Quantum Max Cut on a graph with 7 vertices and 12 edges

On 7 qubits, hᵢⱼ = (1 − SWAPᵢⱼ)/2 projects on a singlet. Bound the top eigenvalue λ of Σ hᵢⱼ over the 12 edges 1–2, 1–4, 2–3, 3–4, 3–6, 3–7, 4–5, 4–6, 4–7, 5–6, 5–7, 6–7.

Bounds are rounded outwards (lower ones down, upper ones up). Percentages come from the printed bounds, and the share of λ that the matching achieves is rounded down.

Any state's score bounds λ from below. A maximum cut, {1,3,5,7} | {2,4,6}, misses 3–7, 4–6, 5–7, and scores 9/2 as a product state. Singlets on the matching 2–3, 4–5, 6–7 leave 1/4 on the other edges, and score 3 + 9/4 = 5.25.

From above, a star of d edges has Σh ≤ (d+1)/2, so the positive parts of 2⟨h⟩ − 1 form a fractional matching. Its dual, yᵢ + yⱼ ≥ 1 with y = 1/2 on every vertex, gives λ ≤ (12 + 3.5)/2 = 7.75.

Squares of Hermitian operators are nonnegative, and expand by h² = h and {hᵢⱼ, hᵢₖ} = (hᵢⱼ + hᵢₖ − hⱼₖ)/2. Images are under (6 7).
  (3 − 2(h₁₂ + h₁₄))² = 9 − 6(h₁₂ + h₁₄) − 2h₂₄, weight 28
  (3 − 2(h₁₂ + h₂₃))² = 9 − 6(h₁₂ + h₂₃) − 2h₁₃, weight 15
  (9 − 4(h₂₃ + h₃₆ + h₃₇) − 3h₃₄)² = 81 − 34(h₂₃ + h₃₆ + h₃₇) − 27h₃₄ − 6(h₂₄ + h₄₆ + h₄₇) − 8(h₂₆ + h₂₇ + h₆₇), weight 5
  (6 − 2(h₁₄ + h₃₄) − 3(h₄₅ + h₄₆ + h₄₇))² = 36 − 9(h₁₄ + h₃₄) − 12(h₄₅ + h₄₆ + h₄₇) − 2h₁₃ − 3(h₁₅ + h₁₆ + h₁₇ + h₃₅ + h₃₆ + h₃₇) − 4.5(h₅₆ + h₅₇ + h₆₇), weight 10
  (8 − 4h₄₅ − 5(h₅₆ + h₅₇))² = 64 − 28h₄₅ − 32.5(h₅₆ + h₅₇) − 10(h₄₆ + h₄₇) − 12.5h₆₇, weight 3
  (5 − 2h₃₆ − 3(h₄₆ + h₅₆ + h₆₇))² = 25 − 7h₃₆ − 9(h₄₆ + h₅₆ + h₆₇) − 3(h₃₄ + h₃₅ + h₃₇) − 4.5(h₄₅ + h₄₇ + h₅₇), weight 6, 2 images
  (3 − 2(h₅₆ + h₅₇ + h₆₇))² = 9 − 6(h₅₆ + h₅₇ + h₆₇), weight 6
The weighted sum is ≥ 0, with constant 28×9 + 15×9 + 5×81 + 10×36 + 3×64 + 2×6×25 + 6×9 = 1698. Dropping non-edges, each coefficient of −h should reach 260:
  1–2: 28×6 + 15×6 = 258, short by 2
  1–4: 28×6 + 10×9 = 258, short by 2
  2–3: 15×6 + 5×34 = 260
  3–4: 5×27 + 10×9 + 2×6×3 = 261
  3–6, 3–7: 5×34 + 10×3 + 6×7 + 6×3 = 260
  4–5: 10×12 + 3×28 + 2×6×4.5 = 258, short by 2
  4–6, 4–7: 5×6 + 10×12 + 3×10 + 6×9 + 6×4.5 = 261
  5–6, 5–7: 10×4.5 + 3×32.5 + 6×9 + 6×4.5 + 6×6 = 259.5, short by 0.5 each
  6–7: 5×8 + 10×4.5 + 3×12.5 + 2×6×9 + 6×6 = 266.5
Since h ≤ 1, λ ≤ (1698 + 7)/260 < 6.5577.

Diagonalization certifies 6.00460 ≤ λ ≤ 6.00461. Measured from the lower end, the stars are 29% off and these squares 9.2%. At level k of a hierarchy, a semidefinite program finds the best sum of squares of degree-k polynomials in Paulis or swaps:
  Pauli level 1 (16 moments): λ ≤ 7.8751, 31% off
  swap level 1 (81 moments): λ ≤ 6.1790, 2.9% off
  Pauli level 2 (81 moments): λ ≤ 6.1352, 2.2% off
  swap level 2 (141 moments, 0.7 s): λ ≤ 6.00461, <0.001% off

Uncertified ⟨h⟩ at swap level 1 (in brackets, the top eigenstate), for one edge of each symmetry class: 0.74 (0.66) on 1–2, 0.71 (0.80) on 1–4, 0.67 (0.70) on 2–3, 0.48 (0.58) on 3–4, 0.52 (0.53) on 3–6, 0.43 (0.45) on 4–5, 0.32 (0.19) on 4–6, 0.61 (0.69) on 5–6, 0.24 (0.00) on 6–7. The relaxation puts 7.745 on the 21 pairs within {1…7}, where a total spin ≥ 1/2 allows (7 − 1)(7 + 3)/8 = 7.5. That constraint alone gives 6.0767, closing 59% of the gap. Summed before rounding, the relaxation puts 4.054 on 3–4, 3–6, 3–7, 4–5, 4–6, 4–7, 5–6, 5–7, 6–7, whose top eigenvalue is ≈ 4.000. That constraint alone gives 6.1722, closing 4% of the gap.

Total spin 7/2 scores 0. For each lower total spin S, the top eigenvalue, and its bound from swap level 1 with ⟨hS²⟩ = S(S+1)⟨h⟩ imposed:
  S = 5/2, irrep [6,1], dimension 7 − 1 = 6: x/2 ≈ 3.089, where x³ − 11x² + 34x − 26 = 0; bound 3.089
  S = 3/2, irrep [5,2], dimension 21 − 7 = 14: 4.947; bound 5.006
  S = 1/2, irrep [4,3], dimension 35 − 21 = 14: 6.005; bound 6.072
Only S = 1/2 has a bound reaching λ.

By the printed squares alone, the matching achieves 5.25/6.5577 ≥ 80.0% of λ.